N-representability conditions beyond T1 and T2: the valence electrons of TiH at 3.65 Å

TiH, with its nuclei 3.65 Å apart along z. We keep 5 electrons in 7 localized ROHF/def2-SVP orbitals of the doublet, and freeze the other 18. Filled in the mean field: 1 = dyz(Ti), 2 = s(Ti). Half filled: 3 = s(H). Empty: 4 = d(Ti), 5 = dxz(Ti), 6 = dxy(Ti), 7 = d′(Ti).

H = Σ h_pq E_pq + ½ Σ (pq|rs)(E_pq E_rs − δ_qr E_ps), where E_pq = a_p†a_q + b_p†b_q, and a and b annihilate up and down electrons. Our bounds are for this finite model, defined by these rounded integrals, with h_pq = h_qp, (pq|rs) = (qp|rs) = (rs|pq) and all others zero. All energies are in millihartree.
h11 = −1763, h22 = −1206, h33 = −1077, h44 = −1740, h55 = −1744, h66 = −1740, h77 = −1745, h23 = −2, h24 = −17, h27 = −4, h34 = 12, h37 = −12, h47 = 3
(11|11) = 656, (11|22) = 303, (11|33) = 149, (11|44) = 589, (11|55) = 596, (11|66) = 596, (11|77) = 618, (22|22) = 239, (22|33) = 148, (22|44) = 303, (22|55) = 303, (22|66) = 303, (22|77) = 301, (33|33) = 613, (33|44) = 147, (33|55) = 149, (33|66) = 145, (33|77) = 149, (44|44) = 631, (44|55) = 600, (44|66) = 600, (44|77) = 580, (55|55) = 635, (55|66) = 587, (55|77) = 587, (66|66) = 635, (66|77) = 587, (77|77) = 635
(12|12) = 8, (14|14) = 30, (15|15) = 25, (16|16) = 25, (17|17) = 14, (23|23) = 8, (24|24) = 10, (25|25) = 9, (26|26) = 9, (27|27) = 8, (37|37) = 1, (45|45) = 16, (46|46) = 16, (47|47) = 29, (56|56) = 24, (57|57) = 24, (67|67) = 24
(11|23) = −19, (11|24) = 6, (11|34) = −4, (11|37) = 4, (22|23) = −11, (22|24) = 4, (22|34) = −2, (22|37) = 2, (33|23) = 50, (33|24) = −2, (33|27) = 3, (33|34) = 8, (33|37) = −12, (33|47) = −3, (44|23) = −20, (44|24) = 16, (44|34) = −6, (44|37) = 4, (55|23) = −19, (55|24) = 13, (55|27) = 4, (55|34) = −5, (55|37) = 4, (55|47) = −13, (66|23) = −20, (66|24) = 13, (66|27) = −3, (66|34) = −5, (66|37) = 5, (66|47) = 13, (77|23) = −19, (77|24) = 5, (77|27) = 1, (77|34) = −4, (77|37) = 5
(12|13) = −1, (12|14) = −3, (12|56) = 3, (14|56) = −13, (15|26) = 4, (15|36) = −1, (15|46) = 6, (15|67) = −11, (16|25) = 4, (16|35) = −1, (16|45) = 6, (16|57) = 11, (23|24) = −1, (23|27) = 1, (23|34) = 1, (23|37) = −1, (23|47) = −1, (24|34) = −1, (25|35) = −1, (25|45) = 3, (25|57) = 4, (26|36) = −1, (26|46) = 3, (26|67) = −4, (27|37) = −1, (27|47) = −4, (36|67) = 1, (45|57) = 6, (46|67) = −6

We want a narrow window on the energy E of the lowest doublet. What should we reach for if even the three-index conditions T1 and T2 aren't enough? The variational 2-RDM (two-electron reduced density matrix) lower bound, or bootstrap, is a semidefinite program. Its unknowns are the one- and two-body moments (expectation values), and it minimizes ⟨H⟩ under conditions that the true state meets. The moments that it finds, the minimizer, need not be those of any state. They can be taken real, and averaged over spin rotations and the changes of orbitals' signs that leave H unchanged. For an open shell, averaging over rotations makes the program smaller but the bound weaker. We start with the sum rules ⟨N⟩ = 5, ⟨E_pq N⟩ = 5⟨E_pq⟩ and ⟨S²⟩ = ¾, and with ⟨O†O⟩ ≥ 0 for every O that removes two electrons (the P condition), adds two (Q) or moves one (G). Once we have added the three-index conditions, we set a target for the gap. At each step we try several further conditions, and keep the cheapest that meets the target, or else the cheapest that gains at least half as much as the best.

For orbital 1, say, n1 = E11, m1 = 2 − n1, q1 = n1 − 1, S1 is its spin, and z1 and s1 project on zero and single occupation. A configuration lists the number of electrons in each orbital. The upper bound comes from a trial state, here the lowest doublet eigenvector, at −4417.739. Its main configurations, with their weights rounded down, are 1211000 98.9%, 1210001 0.22%, 0210110 0.22%, 1220000 0.16%, 1112000 0.16%, 0111110 0.08%. Numbers are computed in floating point unless they are called proved. Proved bounds are rounded outwards. Unproved energies and gains can be off by 1 in their last digit, as we round them so that they add up. Working uses the printed numbers, an expectation value given without working uses the unrounded moments, and a 0 may be a small number rounded.

P, Q and G give −4424.208, which leaves a gap of 6.469. We show a few of the moments, rounded, in units of 10⁻⁴. We mostly pick ones that differ a lot from the trial state's, or that a test below depends on.
moment | meaning | trial state | minimizer
q4 | excess electrons in d(Ti) | −57 | −3533
s4 | d(Ti) singly occupied | 9909 | 6358
z2 | s(Ti) empty | 9 | 51
m2q3 | holes in s(Ti) times excess electrons in s(H) | 1 | 812
S3·S5 | spin correlation of s(H) and dxz(Ti) | −10 | −1675
S3·S7 | spin correlation of s(H) and d′(Ti) | −15 | −1523
E32 | an electron from s(Ti) to s(H) | −15 | 895
Against the trial state, the minimizer changes the terms of H that move no electrons by +18.75. Among the others, it saves most on moving an electron from s(Ti) to s(H) (−8.35), then two electrons from dyz(Ti) and d′(Ti) to dxz(Ti) and dxy(Ti) (−3.84).

Erdahl's T1 condition is ⟨O†O + OO†⟩ ≥ 0 for any sum O of products of three annihilators. The three-body terms cancel. T2 is like T1, but for products of a creator followed by two annihilators. The negative eigenvalues of the whole T1 matrix, over spin orbitals, add up to −3134 in those units, with most weight on products of the orbitals 236 (31%), 235 (16%), 233 (14%) and 267 (10%). Those of T2 add up to −26412, led by 3†13 (6%), 3†34 (5%), 5†36 (4%) and 4†34 (3%).

To find the numbered tests, we scan thousands of simple inequalities at the minimizer, and pick a few that it breaks, favouring short ones with a large estimated gain.

(1) X = m2 − q3, or 3 less the electrons in s(Ti) and s(H), takes integer values, so X² ≥ X.
⟨X⟩ = ⟨m2 − q3⟩ = 2666 − 130 = 2536
⟨X²⟩ = ⟨1 + m2 + 2 z2 − s3 − 2 m2q3⟩ = 10000 + 2666 + 2(51) − 9621 − 2(812) = 1523
⟨½X(X − 1)⟩ = ½(1523) − ½(2536) = −506.5, which is impossible. The trial state gives 25.8.

(2) While s(H) holds one electron, the other orbitals have spin 0 or 1, to make ½ in all. Then S3·S = ½(S² + S3² − (S − S3)²) is ¾ or −¼. So S3·S ≥ −¼ s3.
⟨S3·S⟩ = ⟨¾ s3 + S1·S3 + S2·S3 + S3·S4 + S3·S5 + S3·S6 + S3·S7⟩ = ¾(9621) + (−4134) + (−1176) + (−3781) + (−1675) + (−1503) + (−1523) ≈ −6576
⟨¼ s3 + S3·S⟩ = ¼(9621) + (−6576) ≈ −4171, which is impossible. The trial state gives 1.3.

T2′ extends T2 by letting each of its two squares add its own single annihilators, on any of the same orbitals, to O.
Adding all of T1, which costs 6958, leaves 2.718. Adding all of T2′ as well, which costs 74781, leaves 0.421.

Step 1. Together they give −4418.160, which leaves a gap of 0.421. We set a target of 0.015.
moment | meaning | trial state | minimizer
n6 | electrons in dxy(Ti) | 42 | 280
q4 | excess electrons in d(Ti) | −57 | −428
s4 | d(Ti) singly occupied | 9909 | 9539
E41E65 | electrons from dyz(Ti) to d(Ti) and from dxz(Ti) to dxy(Ti) | −6 | 48
E61E52 | electrons from dyz(Ti) to dxy(Ti) and from s(Ti) to dxz(Ti) | −207 | −397
Against the trial state, the minimizer changes the terms of H that move no electrons by +1.43. Among the others, it saves most on moving two electrons from dyz(Ti) and s(Ti) to dxz(Ti) and dxy(Ti) (−0.25), then two electrons from dyz(Ti) and dxz(Ti) to d(Ti) and dxy(Ti) (−0.20), then two electrons from d(Ti) and dxz(Ti) to dyz(Ti) and dxy(Ti) (−0.20).

We can ask that a few orbitals have a positive reduced density matrix, with only the electron numbers and spins that the other orbitals can complete. Its higher moments are new unknowns, shared with any other condition on those orbitals. Three-positivity is ⟨O†O⟩ ≥ 0 for every O with terms of degree one and three, with the three-body moments as new unknowns.
A condition's cost is its number of Lagrange multipliers: one for an equation or inequality, and r(r + 1)/2 for each spin block with r rows, which makes 3724 for P, Q and G. Its least eigenvalue is that of its matrix at the current minimizer, in the moments' units, with a row for each distinct product of operators. Its gain is the rise in the bound when we add it and solve again. A density matrix has a row for each allowed state. Higher moments are chosen to make the least eigenvalue as large as possible, even where kept conditions share them.
To search for good orbitals for a type and size of condition, we find its least eigenvalue on up to 20 sets, and try those where it is lowest.
condition | cost | least eigenvalue | gain
density matrix of {2,4,6} | 104 | −0.13 | 0.007
density matrix of {1,2,4,6} | 847 | −0.13 | 0.026
density matrix of {1,2,4,7} | 847 | −0.26 | 0.051
density matrix of {2,3,4,7} | 847 | −0.08 | 0.047
three-positivity on {1,2,4,7} | 5732 | −8.4 | 0.048
three-positivity on {1,2,4,6,7} | 21330 | −13 | 0.070
three-positivity on {1,4,5,6,7} | 21330 | −2.7 | 0.136
We keep three-positivity on {1,4,5,6,7}, and the gap falls to 0.285.

Step 2.
moment | meaning | trial state | minimizer
n6 | electrons in dxy(Ti) | 42 | 184
q4 | excess electrons in d(Ti) | −57 | −295
s4 | d(Ti) singly occupied | 9909 | 9678
E14E65 | electrons from d(Ti) to dyz(Ti) and from dxz(Ti) to dxy(Ti) | −6 | 26
E51E62 | electrons from dyz(Ti) to dxz(Ti) and from s(Ti) to dxy(Ti) | −191 | −308

The Brillouin conditions are ⟨[H, E_pq]⟩ = 0, which holds in any eigenstate.
condition | cost | least eigenvalue | gain
Brillouin conditions | 21 | – | 0.002
density matrix of {1,2,7} | 104 | −0.03 | 0.001
density matrix of {1,2,4,7} | 847 | −0.20 | 0.049
density matrix of {1,3,4,7} | 847 | −0.05 | 0.004
density matrix of {2,3,4,7} | 847 | −0.07 | 0.037
three-positivity on {1,2,4,7} | 5732 | −4.6 | 0.042
three-positivity on {1,2,4,5,6} | 21330 | −4.2 | 0.138
three-positivity on {1,2,4,6,7} | 21330 | −4.7 | 0.048
three-positivity on {1,3,4,6,7} | 21330 | −0.89 | 0.002
We keep three-positivity on {1,2,4,5,6}, and the gap falls to 0.147.

Step 3. The unit is now 10⁻⁵.
moment | meaning | trial state | minimizer
n6 | electrons in dxy(Ti) | 417 | 1454
q4 | excess electrons in d(Ti) | −566 | −2170
s4 | d(Ti) singly occupied | 99094 | 97505
E73 | an electron from s(H) to d′(Ti) | 593 | 860
E51E67 | electrons from dyz(Ti) to dxz(Ti) and from d′(Ti) to dxy(Ti) | 244 | 584

condition | cost | least eigenvalue | gain
density matrix of {2,4,7} | 104 | −0.11 | 0.000
density matrix of {1,2,3,4} | 847 | −0.26 | 0.007
density matrix of {1,2,4,7} | 847 | −1.4 | 0.036
density matrix of {1,3,4,7} | 847 | −0.25 | 0.006
density matrix of {2,3,4,7} | 847 | −0.46 | 0.027
three-positivity on {1,2,4,7} | 5732 | −33 | 0.031
three-positivity on {2,3,4,5,7} | 21330 | −5.7 | 0.022
three-positivity on {2,3,4,6,7} | 21330 | −5.9 | 0.021
We keep the density matrix of {1,2,4,7}, and the gap falls to 0.111.

Step 4.
moment | meaning | trial state | minimizer
n6 | electrons in dxy(Ti) | 417 | 953
q4 | excess electrons in d(Ti) | −566 | −1454
s4 | d(Ti) singly occupied | 99094 | 98216
E73 | an electron from s(H) to d′(Ti) | 593 | 816
E51E67 | electrons from dyz(Ti) to dxz(Ti) and from d′(Ti) to dxy(Ti) | 244 | 456
Against the trial state, the minimizer changes the terms of H that move no electrons by +0.445. Among the others, it saves most on moving two electrons from dyz(Ti) and d′(Ti) to dxz(Ti) and dxy(Ti) (−0.091), then an electron from s(H) to d′(Ti) (−0.043), then an electron from s(H) to d(Ti) (−0.043).

condition | cost | least eigenvalue | gain
density matrix of {2,3,4} | 104 | −0.50 | 0.003
density matrix of {2,3,4,5} | 847 | −0.21 | 0.006
density matrix of {2,3,4,6} | 847 | −0.22 | 0.007
density matrix of {2,3,4,7} | 847 | −0.49 | 0.028
three-positivity on {1,2,4,7} | 5732 | 0.40 | 0.000
three-positivity on {2,3,4,7} | 5732 | −6.2 | 0.017
three-positivity on {1,2,3,4,6} | 21330 | −2.6 | 0.003
three-positivity on {1,2,3,5,6} | 21330 | −3.0 | 0.007
The last addition has cut the gain of three-positivity on {1,2,4,7} from 0.031 to 0.000. We keep the density matrix of {2,3,4,7}, and the gap falls to 0.083.

We stop here, at our limit of four steps.

These four additions cost 44354, and fall short of the target. Leaving out each addition in turn would lose 0.133, 0.120, 0.037 and 0.028. With our additions but without T2′, the gap would be 0.502.

For the member of the multiplet with Sz = S, which S₊ annihilates, instead of the average over rotations, P, Q and G alone would cost 10675 and leave an energy gap of 2.455.

For the conditions that we kept, the Lagrange multipliers write H as a constant plus terms with nonnegative expectation values (a sum-of-squares certificate, too long to print). Rounding them and the trial state, checking in exact arithmetic and rounding the result outwards proves −4417.823 ≤ E ≤ −4417.739.
Evaluating the certificate in the trial state shows where the remaining gap is, rounded so as to add up: 0.004 in P, 0.004 in Q, 0.030 in all of T2′, 0.021 in three-positivity on {1,4,5,6,7}, 0.014 in three-positivity on {1,2,4,5,6}, 0.005 in the density matrix of {1,2,4,7} and 0.005 in the density matrix of {2,3,4,7}. The other conditions have under 0.001 each.